Building a superpotential for the Cornell potential for charmonium, one function at a time

In the continuum in three dimensions, H = −0.625∇² + V(r), in GeV and GeV⁻¹, for two quarks of mass 1.6, with V(r) = −0.4/r + 0.15r. Bound the lowest level E with ℓ = 0 and with ℓ = 1 by factorizing H. Errors are relative to the kinetic energy.

Bounds are rounded outwards (lower ones down, upper ones up). Errors come from the printed numbers, unless stated otherwise.

For ℓ = 0 and any φ(r), let A = d/dr − 1/r + φ. On reduced radial functions H = 0.625A†A + L, where L = V + 0.625(φ′ + 2φ/r − φ²), so E ≥ inf L (Barta), as A†A ≥ 0. If the solution of Au = 0 has a finite norm and energy, it gives the upper bound ⟨L⟩. Maximizing inf L is a convex problem. Of 32 candidate terms, each step adds the one that does best and can be rounded and proved in interval arithmetic, with near ties going to the shorter formula. A few of the others, picked by rank, are compared with it, using unrounded and uncertified optima. The tables give each step's bounds, L at a few radii, and the time to round and prove the lower bound. Errors are measured from the middle of the node count's interval.

1. Alone, √(1 + r) leaves an error of 7.9%. Using a constant instead would make it 4.3 times as large, and using 1/(5 + r) instead would make it 7.0 times as large. With φ = 0.38√(1 + r), L = −0.4/r − 0.09025 + 0.05975r + 0.475√(1 + r)/r + 0.11875/√(1 + r) ≥ 0.307, tightest at r ≈ 1.7. Here u = r exp(−19(1 + r)^(3/2)/75).
2. Adding r/√(25 + r²) removes 86% of the error. That gain would be 89% as large with e^(−0.2r), 80% with √(5 + r) and under 1% with 1/r. With φ = 0.32√(1 + r) + 0.29r/√(25 + r²), L = −0.4/r − 0.064 + 0.086r + 0.4√(1 + r)/r + 0.1/√(1 + r) − 0.116r√(1 + r)/√(25 + r²) + 0.54375/√(25 + r²) − 0.0525625r²/(25 + r²) − 0.18125r²/(25 + r²)^(3/2) ≥ 0.3265, tightest at r ≈ 2.1. Here u = r exp(−16(1 + r)^(3/2)/75 − 0.29√(25 + r²)).
3. Adding r/(25 + r²) removes 86% of the error. That gain would be 98% as large with r e^(−0.04r²), 54% with √(0.5 + r) and 36% with a constant. With φ = 0.32√(1 + r) + 0.47r/√(25 + r²) − 0.935r/(25 + r²), φ′ = 0.16/√(1 + r) + 11.75/(25 + r²)^(3/2) + 0.935(5 + r)(r − 5)/(25 + r²)² and L ≥ 0.32929, tightest at r ≈ 1.3 and 3.3.
4. Adding r e^(−2r) removes 58% of the error. That gain would be 75% as large with r/(0.25 + r²). With φ = 0.324√(1 + r) + 0.477r/√(25 + r²) − 1.0657r/(25 + r²) − 0.0189r e^(−2r), φ′ = 0.162/√(1 + r) + 11.925/(25 + r²)^(3/2) + 1.0657(5 + r)(r − 5)/(25 + r²)² + 0.0189(2r − 1)e^(−2r) and L ≥ 0.32956, tightest at r ≈ 0.67, 1.5 and 3.3.
5. Adding r e^(−0.04r²) removes 68% of the error. That gain would be 38% as large with a constant. With φ = 0.3203√(1 + r) + 0.437r/√(25 + r²) − 0.34r/(25 + r²) − 0.0085r e^(−2r) − 0.01707r e^(−0.04r²), φ′ = 0.16015/√(1 + r) + 10.925/(25 + r²)^(3/2) + 0.34(5 + r)(r − 5)/(25 + r²)² + 0.0085(2r − 1)e^(−2r) + 0.0006828(2r² − 25)e^(−0.04r²) and L ≥ 0.329692, tightest at r ≈ 1.6 and 3.8.

A validated node count gives 0.329753074 < E < 0.329753075, with a kinetic energy near 0.287.
step | lower | error | upper | error | L(0.3) | L(1) | L(1.9) | L(3.1) | L(5) | time
1 | 0.307 | 7.9% | 0.33057 | 0.28% | 0.504 | 0.325 | 0.308 | 0.335 | 0.410 | 10 ms
2 | 0.3265 | 1.1% | 0.329820 | 0.023% | 0.3367 | 0.3295 | 0.3267 | 0.3297 | 0.3597 | 40 ms
3 | 0.32929 | 0.16% | 0.3297547 | 0.00057% | 0.33450 | 0.32953 | 0.32951 | 0.32933 | 0.33360 | 60 ms
4 | 0.32956 | 0.067% | 0.32975404 | 0.00034% | 0.33177 | 0.32960 | 0.32960 | 0.32958 | 0.33270 | 0.1 s
5 | 0.329692 | 0.021% | 0.32975324 | 0.000058% | 0.329707 | 0.329764 | 0.329703 | 0.329731 | 0.330430 | 0.1 s

Refitting without one term multiplies the final unrounded error by ∞ (√(1 + r)), 68 (r/√(25 + r²)), 2.8 (r/(25 + r²)), 6.3 (r e^(−2r)) and 3.1 (r e^(−0.04r²)).

For ℓ = 1, L = V + 0.625(φ′ + 4φ/r − φ²).

1. Alone, √(1 + r) leaves an error of 9.7%. Using a constant instead would make it 2.8 times as large, and using 1/(10 + r) instead would make it 3.8 times as large. With φ = 0.34√(1 + r), L = −0.4/r − 0.07225 + 0.07775r + 0.85√(1 + r)/r + 0.10625/√(1 + r) ≥ 0.647, tightest at r ≈ 3.1. Here u = r² exp(−17(1 + r)^(3/2)/75).
2. Adding r/√(100 + r²) removes 96% of the error. That gain would be 95% as large with e^(−0.1r). With φ = 0.198√(1 + r) + 0.944r/√(100 + r²), L = −0.4/r − 0.0245025 + 0.1254975r + 0.495√(1 + r)/r + 0.061875/√(1 + r) − 0.23364r√(1 + r)/√(100 + r²) + 2.95/√(100 + r²) − 0.55696r²/(100 + r²) − 0.59r²/(100 + r²)^(3/2) ≥ 0.6766, tightest at r ≈ 2.3 and 5.2. Here u = r² exp(−0.132(1 + r)^(3/2) − 0.944√(100 + r²)).
3. Adding e^(−0.1r) removes 80% of the error. That gain would be 99.6% as large with 1/(10 + r). With φ = 0.363√(1 + r) + 0.314r/√(100 + r²) − 0.203e^(−0.1r), φ′ = 0.1815/√(1 + r) + 31.4/(100 + r²)^(3/2) + 0.0203e^(−0.1r) and L ≥ 0.67771, tightest at r ≈ 2.4 and 4.8.

A validated node count gives 0.677990173 < E < 0.677990174, with a kinetic energy near 0.319.
step | lower | error | upper | error | L(0.9) | L(2.1) | L(3.2) | L(4.6) | L(7) | time
1 | 0.647 | 9.7% | 0.6802 | 0.69% | 0.932 | 0.674 | 0.648 | 0.681 | 0.796 | 10 ms
2 | 0.6766 | 0.44% | 0.6780001 | 0.0031% | 0.7070 | 0.6769 | 0.6774 | 0.6769 | 0.6824 | 40 ms
3 | 0.67771 | 0.088% | 0.67799068 | 0.00016% | 0.68303 | 0.67778 | 0.67784 | 0.67773 | 0.68055 | 70 ms

At step 2 the dual optimum (uncertified), the lowest-energy distribution that these terms can't rule out, puts probabilities 0.661 and 0.339 at r ≈ 2.36 and 5.16. Its ⟨r⟩ ≈ 3.31 and ⟨V⟩ ≈ 0.358 compare with the true 3.32 and 0.359.

These factorizations alone put the excitation energy between 0.34795 and 0.34830.